Moment hierarchy for the mixed-field Ising antiferromagnet on the maple-leaf lattice, J = (1, 0.2, 0.6), g = 3.5, h = 0.8

Spins 1/2 with Pauli matrices X, Y, Z sit on the infinite maple-leaf lattice (3⁴.6). Its 2D cell has six sites (A1 to A6), and A4(0,−1) is A4 shifted by (0,−1) cells. Each cell's 15 bonds form three symmetry classes:
class 1, J₁ = 1: A1–A2, A1–A5, A2–A5, A3–A4, A3–A6, A4–A6 (making triangles)
class 2, J₂ = 0.2: A1–A4(0,−1), A2–A6, A3–A5(−1,0) (making dimers)
class 3, J₃ = 0.6: A1–A3(1,0), A1–A6(0,−1), A2–A3, A2–A4(0,−1), A4–A5(−1,0), A5–A6 (making hexagons)
H = Σ J ZᵢZⱼ − h Σ Xᵢ − g Σ Zᵢ counts each bond once, with g = 3.5 and h = 0.8. Bound the ground-state energy per site, e.

Bounds and proved ranges are rounded outwards (lower ends down, upper ends up). Gaps and percentages come from the printed numbers.

Let z₁, z₂, z₃ be the means of ⟨ZZ⟩ over each class, x that of ⟨X⟩ over the sites and m that of ⟨Z⟩ over the sites. Then e = z₁ + 0.1 z₂ + 0.6 z₃ − 0.8 x − 3.5 m. Squares give a first bound. Products are symmetrized, so that anticommuting strings cancel, and a string outside H is bounded by ±1.
Call A1 site 0 and A2, A5, A4(0,−1), A3(1,0), A6(0,−1) sites 1 to 5, with T₁ = Z₀Z₁+Z₀Z₂, T₂ = Z₀Z₃, T₃ = Z₀Z₄+Z₀Z₅, T₄ = X₀ and T₅ = Z₀. For V = −0.82 − 0.24 T₁ − 0.06 T₂ − 0.15 T₃ + 0.46 T₄ + T₅,
  0 ≤ V² = 0.6724 + 0.3936 T₁ + 0.0984 T₂ + 0.246 T₃ − 0.7544 T₄ − 1.64 T₅ + 0.0576 T₁² + 0.0288 T₁T₂ + 0.072 T₁T₃ − 0.2208 T₁T₄ − 0.48 T₁T₅ + 0.0036 T₂² + 0.018 T₂T₃ − 0.0552 T₂T₄ − 0.12 T₂T₅ + 0.0225 T₃² − 0.138 T₃T₄ − 0.3 T₃T₅ + 0.2116 T₄² + 0.92 T₄T₅ + T₅².
On average T₁ = 2z₁, T₂ = z₂, T₃ = 2z₃, T₄ = x, T₅ = m, T₁² = 2 + 2z₁, T₁T₂ ≤ 1 + z₃, T₁T₃ ≤ 3 + z₂, T₁T₄ = 0, T₁T₅ = 2m, T₂² = 1, T₂T₃ ≤ 1 + z₁, T₂T₄ = 0, T₂T₅ = m, T₃² ≤ 4, T₃T₄ = 0, T₃T₅ = 2m, T₄² = 1, T₄T₅ = 0 and T₅² = 1, so 0.9204 z₁ + 0.1704 z₂ + 0.5208 z₃ − 0.7544 x − 3.32 m ≥ −2.3556.
Multiplying by 1.054 gives e ≥ −2.48281 + R, with the remainder R = 0.0299 z₁ − 0.07961 z₂ + 0.05108 z₃ − 0.00487 x − 0.00072 m (rounded away from zero). Since z₁ ≥ −1, z₂ ≤ 1, z₃ ≥ −1, x ≤ 1 and m ≤ 1, R ≥ −0.16618. So e ≥ −2.6490.

Any state bounds e from above. These repeat a unit along the given cell vectors, perhaps with commuting or disjoint gates on top, so that interval arithmetic can evaluate them on the infinite lattice.
optimized unit | repeated by | e ≤
six unentangled spins | (1,0) (0,1) | −2.1980
six spins with 15 commuting gates exp(−iθSᶻSᶻ), one a bond, in local axes | (1,0) (0,1) | −2.2333
one 15-site and one 9-site cluster | (2,4) (1,0) | −2.2333
one 15-site and one 9-site cluster joined by three 4-site and four 3-site gates | (2,4) (1,0) | −2.2409

The matrix ⟨P†Q⟩ over any list of operators is positive semidefinite in every state. A ground state averaged over symmetries keeps its energy, so entries can be equated under translations and 6 point operations, and many vanish or coincide by spin symmetries and time reversal. Optimizing over the remaining entries, or moments, is a semidefinite program, whose dual certificate is verified in interval arithmetic. The list is centred on A1, with 1 included, and reach is the sum of an operator's sites' distances from the centre, in bonds. For example, with A1, A2, A4(0,−1), A3(1,0) as sites 0 to 3, the matrix's real part includes
P \ Q | Z₀ | Z₁ | Z₂ | Z₃ | iY₀
Z₀ | 1 | z₁ | z₂ | z₃ | x
Z₁ | z₁ | 1 | z₃ | ⟨Z₁Z₃⟩ | 0
Z₂ | z₂ | z₃ | 1 | ⟨Z₂Z₃⟩ | 0
Z₃ | z₃ | ⟨Z₁Z₃⟩ | ⟨Z₂Z₃⟩ | 1 | 0
iY₀ | x | 0 | 0 | 0 | 1

rung | operators added (how many) | moments | e ≥ | relative gap to −2.2409 | uncertified z₁, z₂, z₃, x, m | seconds
1 | X, Y, Z to reach 1 (18); H's own bond strings to reach 1 (5) | 64 | −2.2556 | 0.66% | 0.36, 0.41, 0.36, 0.67, 0.66 | <0.1
2 | X, Y, Z to reach 2 (45); H's own bond strings to reach 2 (9) | 245 | −2.2500 | 0.41% | 0.38, 0.43, 0.38, 0.67, 0.68 | <0.1
3 | other Pauli strings on bonds to reach 2 (72) | 1205 | −2.2425 | 0.071% | 0.41, 0.46, 0.42, 0.67, 0.69 | 0.8
4 | X, Y, Z to reach 6 (306); H's own bond strings to reach 6 (60) | 6850 | −2.2421 | 0.054% | 0.41, 0.47, 0.42, 0.67, 0.69 | 140

Starting from rung 3's −2.2425, each group of operators is either dropped or extended by one shell, and the extensions' gains were used to choose rung 4:
operators | e ≥ if dropped | next reach (how many) | moments | e ≥ if extended
X, Y, Z | −2.2472 | 3 (90) | 1967 | −2.2423
H's own bond strings | −2.2425 | 3 (21) | 1490 | −2.2424
other Pauli strings on bonds | −2.2500 | not run | – | –
Dropping other Pauli strings on bonds costs most, 0.0075 or 469% of that rung's gap.

Rung 4 raises the −2.6490 worked out above to −2.2421, with a separate certificate that isn't printed. So −2.2421 ≤ e ≤ −2.2409. Diagonalizing 12 sites with periods (1,2) (1,0) gives an uncertified −2.2401, which the upper bound rules out for the infinite lattice. Minimizing and maximizing a mean under rung 3 and e ≤ −2.2409 bounds it too.
symmetry-averaged mean | rung 4, uncertified | best trial state | proved range
z₁ | 0.413 | 0.421 | 0.360 to 0.460
z₂ | 0.468 | 0.477 | 0.417 to 0.512
z₃ | 0.424 | 0.433 | not run
x | 0.673 | 0.674 | not run
m | 0.691 | 0.694 | 0.662 to 0.716
ZZ on A1–A6 (2 steps) | 0.494 | not run | 0.453 to 0.537
ZZ on A1–A2(1,0) (2 steps) | 0.487 | not run | 0.437 to 0.535
ZZ on A1–A4(1,−1) (3 steps) | 0.475 | not run | 0.370 to 0.555
ZZ on A1–A4 (3 steps) | 0.471 | not run | not run
ZZ on A1–A3(1,1) (4 steps) | 0.479 | not run | not run

At other values of g, rung 3 and a state with commuting gates, its repeating unit and angles chosen afresh for each row, give these bounds, beside some of the rung's uncertified means:
g | e ≥ | e ≤ | relative gap | m | ZZ on A1–A6
0.5 | −1.1873 | −1.1344 | 4.7% | 0.08 | 0.35
1.5 | −1.3522 | −1.3239 | 2.1% | 0.25 | 0.44
2.5 | −1.6835 | −1.6519 | 1.9% | 0.43 | 0.40
4.5 | −3.0315 | −3.0308 | 0.023% | 0.87 | 0.75
5.5 | −3.9424 | −3.9423 | 0.0025% | 0.94 | 0.89
7.5 | −5.8769 | −5.8768 | 0.0017% | 0.98 | 0.96